Euler–Rayleigh sums for a finite-range well in two dimensions

(a) A particle in two dimensions has H = p² − λv, with ħ = 1, v = 2 − r² for r < 1 and v = 0 beyond. Enclose the coupling λ₁ above which it has a negative level with angular momentum ℓ = 1. Also bound the next such coupling λ₂ with the same symmetry.
(b) As in (a), with v = 3 − r² in place of 2 − r².
(c) As in (a), with v = 4 − r² in place of 2 − r².

Bounds are rounded outwards (lower ones down, upper ones up). Gaps and percentages come from the rounded numbers as printed.

(a) Writing ψ = re^(iθ)f(r) makes f a radial function in 4 dimensions, with ∇²f = f″ + 3f′/r and weight r³. At zero energy f ∝ 1/r² outside, so f′(1) = −2f(1). The regular solution of −∇²f = λvf is Σ(−λ)ᵏfₖ, with f₀ = 1, and each rⁿ in vfₖ puts rⁿ⁺²/((n + 2)(n + 4)) into fₖ₊₁. With cₖ = fₖ(1) + fₖ′(1)/2, Σ(−λ)ᵏcₖ is entire of order ½ and equals Π(1 − λ/λⱼ). Newton's identities give sₖ = Σλⱼ⁻ᵏ, and sₖ^(−1/k) < λ₁ < sₖ₋₁/sₖ.

Order 1:
  f₁ = r²/4 − r⁴/24
  c₁ = 1/2 − 1/8 = 3/8
  s₁ = c₁ = 3/8
so λ₁ ≥ 2.66.

Order 2:
  f₂ = r⁴/48 − r⁶/144 + r⁸/1920
  c₂ = 1/16 − 1/36 + 1/384 = 43/1152
  s₂ = c₁s₁ − 2c₂ = 9/64 − 43/576 = 19/288
so λ₁ ≥ 3.89 and λ₁ ≤ 5.69.

Order 3:
  f₃ = r⁶/1152 − r⁸/2304 + 23r¹⁰/345600 − r¹²/322560
  c₃ = 1/288 − 5/2304 + 23/57600 − 1/46080 = 43/25600
  s₃ = c₁s₂ − c₂s₁ + 3c₃ = 19/768 − 43/3072 + 129/25600 = 101/6400
so λ₁ ≥ 3.986 and λ₁ ≤ 4.181.

Order 4:
  f₄ = r⁸/46080 − r¹⁰/69120 + 7r¹²/2073600 − 11r¹⁴/33868800 + r¹⁶/92897280
  c₄ = 1/9216 − 1/11520 + 49/2073600 − 11/4233600 + 1/10321920 = 139259/3251404800
  s₄ = c₁s₃ − c₂s₂ + c₃s₁ − 4c₄ = 303/51200 − 817/331776 + 129/204800 − 139259/812851200 = 39769/10160640
so λ₁ ≥ 3.998 and λ₁ ≤ 4.032.

So 3.998 ≤ λ₁ ≤ 4.032, a gap of 0.85% of λ₁ itself. Numerically (uncertified) λ₁ ≈ 4.0000. On the same scale the lower bounds 2.660, 3.890, 3.986 and 3.998 miss it by 34%, 2.8%, 0.35% and 0.050%, and the upper bounds 5.690, 4.181 and 4.032 by 42%, 4.5% and 0.80%.

Removing the first term from s₂, which works best, gives λ₂ ≥ (19/288 − 1/4.032²)^(−1/2) ≥ 14.9, against about 19.1 (uncertified).

(b) Order 1:
  f₁ = 3r²/8 − r⁴/24
  c₁ = 3/4 − 1/8 = 5/8
  s₁ = c₁ = 5/8
so λ₁ ≥ 1.6.

Order 2:
  f₂ = 3r⁴/64 − r⁶/96 + r⁸/1920
  c₂ = 9/64 − 1/24 + 1/384 = 13/128
  s₂ = c₁s₁ − 2c₂ = 25/64 − 13/64 = 3/16
so λ₁ ≥ 2.309 and λ₁ ≤ 3.334.

Order 3:
  f₃ = 3r⁶/1024 − r⁸/1024 + 23r¹⁰/230400 − r¹²/322560
  c₃ = 3/256 − 5/1024 + 23/38400 − 1/46080 = 427/57600
  s₃ = c₁s₂ − c₂s₁ + 3c₃ = 15/128 − 65/1024 + 427/19200 = 5833/76800
so λ₁ ≥ 2.3613 and λ₁ ≤ 2.4688.

Order 4:
  f₄ = 9r⁸/81920 − r¹⁰/20480 + 7r¹²/921600 − 11r¹⁴/22579200 + r¹⁶/92897280
  c₄ = 9/16384 − 3/10240 + 49/921600 − 11/2822400 + 1/10321920 = 7363/24084480
  s₄ = c₁s₃ − c₂s₂ + c₃s₁ − 4c₄ = 5833/122880 − 39/2048 + 427/92160 − 7363/6021120 = 287537/9031680
so λ₁ ≥ 2.3673 and λ₁ ≤ 2.3857.

So 2.3673 ≤ λ₁ ≤ 2.3857, a gap of 0.78% of λ₁ itself. Numerically (uncertified) λ₁ ≈ 2.36841. On the same scale the lower bounds 1.6000, 2.3090, 2.3613 and 2.3673 miss it by 32%, 2.5%, 0.30% and 0.047%, and the upper bounds 3.3340, 2.4688 and 2.3857 by 41%, 4.2% and 0.73%.

Removing the first term from s₂, which works best, gives λ₂ ≥ (3/16 − 1/2.3857²)^(−1/2) ≥ 9.2, against about 11.7 (uncertified).

(c) Order 1:
  f₁ = r²/2 − r⁴/24
  c₁ = 1 − 1/8 = 7/8
  s₁ = c₁ = 7/8
so λ₁ ≥ 1.142.

Order 2:
  f₂ = r⁴/12 − r⁶/72 + r⁸/1920
  c₂ = 1/4 − 1/18 + 1/384 = 227/1152
  s₂ = c₁s₁ − 2c₂ = 49/64 − 227/576 = 107/288
so λ₁ ≥ 1.64 and λ₁ ≤ 2.356.

Order 3:
  f₃ = r⁶/144 − r⁸/576 + 23r¹⁰/172800 − r¹²/322560
  c₃ = 1/36 − 5/576 + 23/28800 − 1/46080 = 4579/230400
  s₃ = c₁s₂ − c₂s₁ + 3c₃ = 749/2304 − 1589/9216 + 4579/76800 = 1019/4800
so λ₁ ≥ 1.6763 and λ₁ ≤ 1.7501.

Order 4:
  f₄ = r⁸/2880 − r¹⁰/8640 + 7r¹²/518400 − 11r¹⁴/16934400 + r¹⁶/92897280
  c₄ = 1/576 − 1/1440 + 49/518400 − 11/2116800 + 1/10321920 = 3677627/3251404800
  s₄ = c₁s₃ − c₂s₂ + c₃s₁ − 4c₄ = 7133/38400 − 24289/331776 + 32053/1843200 − 3677627/812851200 = 1274263/10160640
so λ₁ ≥ 1.68041 and λ₁ ≤ 1.69276.

So 1.68041 ≤ λ₁ ≤ 1.69276, a gap of 0.73% of λ₁ itself. Numerically (uncertified) λ₁ ≈ 1.681093. On the same scale the lower bounds 1.14200, 1.64000, 1.67630 and 1.68041 miss it by 32%, 2.4%, 0.29% and 0.041%, and the upper bounds 2.35600, 1.75010 and 1.69276 by 40%, 4.1% and 0.69%.

Removing the first term from s₂, which works best, gives λ₂ ≥ (107/288 − 1/1.69276²)^(−1/2) ≥ 6.6, against about 8.44 (uncertified).